Bounds from closed walks for the Falicov–Kimball model on a chain with 8-rings and four sites per cell at n = 1

Spin-½ electrons move on an infinite one-dimensional lattice with sites A, B, C and D in each cell. Each cell's bonds, with the far end's cell offset in brackets, are of three types:
  α: A–D, B–C
  β: B–D
  γ: A–A(1), C–C(1)
Coordination numbers are 3 for A and C, and 2 for B and D.

  H = −Σ_bonds t↑ T↑_ij + Σ_sites U d_i,

with T↑_ij = c†_i↑ c_j↑ + h.c., n_i = n_i↑ + n_i↓ and d_i = n_i↑ n_i↓. Here t↑ = 1 and U = 4. There is n = 1 electron per site, with any magnetization, and e is the ground-state energy per site. What do closed walks prove about e and ⟨d⟩?

Bounds are rounded outwards (lower ones down, upper ones up).

The Langer–Mattis bound. The lattice is bipartite, so averaging over particle–hole conjugation makes every ⟨n_iσ⟩ = ½. Then b_iσ = (2n_i,−σ − 1)c_iσ has {b, b†} = 1 and ⟨{c, b†}⟩ = 0, so c and b obey Pauli's principle as two orbitals would. Since d = (c†b + b†c)/4 + n_σ/2, H is quadratic in them apart from U/4 per site, and a level ε of the spin-up hopping matrix gives the block [[ε, 1], [1, 0]] for spin up, which takes all of U. Filling the negative levels gives
  e ≥ 1 − avg √(0.25ε² + 1),
where avg is the mean over that matrix's spectrum. Freezing the down spins on either sublattice, with equal probability, puts the up spins in a staggered potential ±2, so
  e ≤ 1 − avg √(0.25ε² + 1). The two expressions agree, so this is the exact energy.

At wave number k the levels solve ε⁴ + (4 cos k)ε³ − (1 − 2 cos 2k)ε² − (8 cos k)ε − 1 − 2 cos 2k = 0. Let w count the walks of j steps to each site. Then Σw², averaged over the start, is M_2j = avg ε^2j.
  From A (and likewise C), by j:
    1: 1 on A(−1), D, A(1). Σw² = 3.
    2: 3 on A; 1 on A(−2), D(−1), B, D(1), A(2). Σw² = 14.
    3: 5 on A(−1), A(1); 4 on D; 1 on A(−3), D(−2), B(−1), C, B(1), D(2), A(3). Σw² = 73.
    4: 14 on A; 7 on A(−2), A(2); 6 on D(−1), D(1); 5 on B; 2 on C(−1), C(1); 1 on A(−4), D(−3), B(−2), B(2), D(3), A(4). Σw² = 405.
    5: 27 on A(−1), A(1); 19 on D; 9 on A(−3), C, A(3); 8 on D(−2), B(−1), B(1), D(2); 3 on C(−2), C(2); 1 on A(−5), D(−4), B(−3), B(3), D(4), A(5). Σw² = 2342.
    6: 73 on A; 44 on A(−2), A(2); 35 on D(−1), D(1); 28 on B; 20 on C(−1), C(1); 11 on A(−4), B(−2), B(2), A(4); 10 on D(−3), D(3); 4 on C(−3), C(3); 1 on A(−6), D(−5), B(−4), B(4), D(5), A(6). Σw² = 13957.
  From B (and likewise D), by j:
    1: 1 on C, D. Σw² = 2.
    2: 2 on B; 1 on C(−1), A, C(1). Σw² = 7.
    3: 4 on C; 3 on D; 1 on C(−2), A(−1), B(−1), A(1), B(1), C(2). Σw² = 31.
    4: 7 on B; 6 on C(−1), C(1); 5 on A; 2 on D(−1), D(1); 1 on C(−3), A(−2), B(−2), A(2), B(2), C(3). Σw² = 160.
    5: 19 on C; 12 on D; 8 on C(−2), A(−1), B(−1), A(1), B(1), C(2); 2 on D(−2), D(2); 1 on C(−4), A(−3), B(−3), A(3), B(3), C(4). Σw² = 903.
    6: 35 on C(−1), C(1); 31 on B; 28 on A; 16 on D(−1), D(1); 11 on A(−2), A(2); 10 on C(−3), B(−2), B(2), C(3); 2 on D(−3), D(3); 1 on C(−5), A(−4), B(−4), A(4), B(4), C(5). Σw² = 5363.
So M_2 = (2 × 3 + 2 × 2)/4 = 2.5, M_4 = (2 × 14 + 2 × 7)/4 = 10.5, M_6 = (2 × 73 + 2 × 31)/4 = 52, M_8 = (2 × 405 + 2 × 160)/4 = 282.5, M_10 = 1622.5 and M_12 = 9660.

In x = ε², the square root has negative even derivatives and positive odd ones. So Gauss's quadrature overestimates its mean, and Radau's, with an extra node at x = 0, underestimates it.
  One Gauss node, at M_2: e ≥ 1 − √(0.25 × 2.5 + 1) ≥ −0.2748.
  One Radau node, at M_4/M_2 = 4.2 with weight M_2²/M_4 = 25/42: 1 − (17/42) × 1 − (25/42)√(0.25 × 4.2 + 1) gives e ≤ −0.2570.
More nodes are zeros of the orthogonal polynomials P_(j+1) = εP_j − a_j P_(j−1), with a_j = 2.5, 1.7, 158/85, 2760/1343, 27931/21804, ≈2.4493. Numbers marked ≈ are rounded from exact fractions, which the later steps use. Each sum is of weight × square root, and its bound is certified from unrounded values.
  Gauss, to M_6: 17x² − 103x + 79 = 0 at 0.90097 and 5.15786; 0.62437 × 1.10691 + 0.37563 × 1.51310 ≈ 1.25949, so e ≥ −0.2595.
  Radau, to M_8: 79x² − 641x + 1049 = 0 at 2.27358 and 5.84035; 0.26311 × 1.00000 + 0.50570 × 1.25236 + 0.23119 × 1.56847 ≈ 1.25904, so e ≤ −0.2590.
  Gauss, to M_10: 276x³ − 2593x² + 5807x − 1643 = 0 at 0.329797, 2.953343 and 6.111788; 0.388111 × 1.040408 + 0.433040 × 1.318460 + 0.178849 × 1.589952 ≈ 1.259101, so e ≥ −0.2592.
  Radau, to M_12: 1643x³ − 19460x² + 67220x − 63215 = 0 at 1.53197, 3.94347 and 6.36875; 0.22240 × 1.00000 + 0.36427 × 1.17601 + 0.28468 × 1.40921 + 0.12865 × 1.61003 ≈ 1.25909, so e ≤ −0.2590.
Walks of 16, 24 or 32 steps give −0.25909 ≤ e ≤ −0.25908, in <0.1 s.

Anderson's bound instead spreads one cell of H − μN over equivalent terms of an operator h on the sites A0 A1 B1 C1 D1 A2, numbered from 1, and takes its lowest level over all particle numbers. Sites are named by position, so B1 is site B of cell 1. The best weights, at μ = 2, round to
  h = −1.66 T↑_25 − 0.34 T↑_34 − T↑_35 − 2(T↑_12 + T↑_26)/2 + 8 d_2 + 2.82 d_3 + 5.18 d_5 − 4 n_2 − 1.41 n_3 − 2.59 n_5.
With 0, 1, 2, … electrons the lowest levels are about 0.00, −5.43, −7.88, −9.071, −9.071, −9.071, −9.071, −9.071, −9.071, −9.071, −7.88, −5.43, 0.00. The proved minimum gives e ≥ [−9.07144 + 2 × 4]/4 = −0.26786.
Below, U varies, and the best bounds' gap is relative to |upper bound|.
U | Langer–Mattis | cluster | upper bound | gap
1 | −0.50731 | −0.54873 | −0.50728 | last digit
2 | −0.39226 | −0.41688 | −0.39225 | last digit
4 | −0.25909 | −0.26786 | −0.25908 | last digit
8 | −0.14732 | −0.14909 | −0.14731 | last digit
16 | −0.07690 | −0.07717 | −0.07689 | last digit
The cluster is better in no row.

Thus, at U = 4, −0.25909 ≤ e ≤ −0.25908. The lower bound comes from walks of 32 steps, by a separate certificate that is not shown. Since e is concave in U with slope ⟨d⟩, the chord to U = 8 gives ⟨d⟩ ≥ (−0.14732 + 0.25908)/4 ≥ 0.027, and that to U = 2 gives ⟨d⟩ ≤ (−0.25908 + 0.39226)/2 ≤ 0.067. Uncertified, the exact formula's slope is 0.046, and a mean-field state with about the energy of the upper bound has 0.046.